A lower bound worked in full for the acetaldehyde enolate ion (H₂CCHO⁻), (4e, 3o)

The model geometry is planar Cs, with these bond lengths in Å: C1–C2 1.39; C2–O 1.25; C1–H1 1.09; C1–H2 1.09; C2–H3 1.14. Angles: O–C2–C1 131°, H1–C1–C2 121°, H2–C1–C2 121°, H3–C2–C1 111°. Dihedral: H1–C1–C2–O 0°. H is the Coulomb Hamiltonian of 4 electrons in the 3 natural orbitals of a ¹A′ CASSCF/cc-pVDZ solution, with 10 inner orbitals (10 a′) kept full.

Orbitals (Cs labels; main atomic weights):
1 (a″): π(C1–C2); C1 2p 53%, C2 2p 40%
2 (a″): mixed π; O 2p 73%, C1 2p 21%
3 (a″): π*(C1–C2, C2–O); C2 2p 51%, C1 2p 21%, non-valence 10%

With E_pq = Σ_σ a†_pσ a_qσ, and leaving out the constant energy of the nuclei and inner orbitals, H = Σ h_pq E_pq + ½ Σ (pq|rs)(E_pq E_rs − δ_qr E_ps). The integrals below, rounded to whole millihartrees (mEh), define this finite model, whose lower bounds say nothing about the continuum. Those not related to them by permutation symmetry are zero.
h₁₁ = −1183, h₂₂ = −1265, h₃₃ = −853, h₁₂ = −168, h₁₃ = 44, h₂₃ = −124
(11|11) = 419, (22|22) = 544, (33|33) = 467, (11|22) = 327, (11|33) = 380, (22|33) = 462
(12|12) = 73, (13|13) = 76, (23|23) = 139
(11|12) = −30, (11|13) = −6, (11|23) = −38, (12|13) = −36, (12|22) = 91, (12|23) = 73, (12|33) = 54, (13|22) = 12, (13|23) = 13, (13|33) = −23, (22|23) = 153, (23|33) = 77

Enclose its lowest singlet energy E by a trial state and a certificate short enough to check.

Energy bounds are rounded outwards (lower ones down, upper ones up), and floors on eigenvalues are rounded down. Gaps come from the printed energies.

The determinant Φ with occupations |220⟩ has E₀ = 2h₁₁ + 2h₂₂ + (11|11) + (22|22) + 4(11|22) − 2(12|12) = −2771. These orthogonal functions have its spin:
E₃₂²Φ/2, with coupling to Φ (23|23) = 139, lies −2h₂₂ + 2h₃₃ − (22|22) + (33|33) − 4(11|22) + 4(11|33) + 2(12|12) − 2(13|13) = 953 above it
E₃₁²Φ/2, with coupling to Φ (13|13) = 76, lies −2h₁₁ + 2h₃₃ − (11|11) + (33|33) − 4(11|22) + 4(22|33) + 2(12|12) − 2(23|23) = 1116 above it
On Φ and these, H − E₀ has the lower triangle [0; 139, 953; 76, 73, 1116]. The coefficients 1, −0.14, −0.06 give E ≤ −2771 − 24.1172/1.0232 ≤ −2794.57. Full CI, which is numerically exact, gives E ≤ −2794.586, so the correlation energy E₀ − E is 23.586 mEh.

On 4 electrons, H is a sum over pairs of K = (h + h′)/3 + v, where h and h′ act on the pair's two electrons and v is their repulsion. A singlet has on average 3 singlet and 3 triplet pairs. Each costs at least K's lowest eigenvalue for its spin (the D condition). The normalized pair 11 has 2×(−1183)/3 + 419 = −369.7, and 12 has (−1183 − 1265)/3 + 327 ± 73. Here are K's blocks, as rounded lower triangles, each with a floor on its eigenvalues that was proved by exact elimination.
Singlet 11, 12, 13, 22, 23, 33: [−369.7; −121.6, −416.0; 12.3, −115.3, −222.7; 73.0, 49.5, 103.2, −299.3; −50.9, 99.7, 11.0, 157.9, −105.0; 76.0, 18.4, −11.8, 139.0, 50.4, −101.7] ≥ −582.5
Triplet 12, 13, 23: [−562.0; −43.3, −374.7; 46.3, −15.0, −383.0] ≥ −580.7
So E ≥ −3×582.5 − 3×580.7 = −3489.6, a gap of 2947% of the correlation energy.

Holes give the Q condition. The full shell has the Fock elements F₁₁ = −1183 + 419 + 2×327 − 73 + 2×380 − 76 = 501, F₂₂ = −1265 + 544 + 2×327 − 73 + 2×462 − 139 = 645, F₃₃ = −853 + 467 + 2×380 − 76 + 2×462 − 139 = 1083, F₁₂ = −12, F₁₃ = −34 and F₂₃ = 66, and the energy tr(h + F) = −1072. Its 2 holes have −F for h and the same repulsion, and form one singlet pair.
Singlet 11, 12, 13, 22, 23, 33: [−583.00; −25.46, −746.00; 39.60, −140.00, −1128.00; 73.00, 145.66, 103.24, −746.00; −50.91, 119.00, 79.00, 123.04, −1127.00; 76.00, 18.38, 15.56, 139.00, 15.56, −1699.00] ≥ −1722.59
So E ≥ −1072 − 1722.59 = −2794.59, which is exact but for rounding, since any state of one pair is allowed.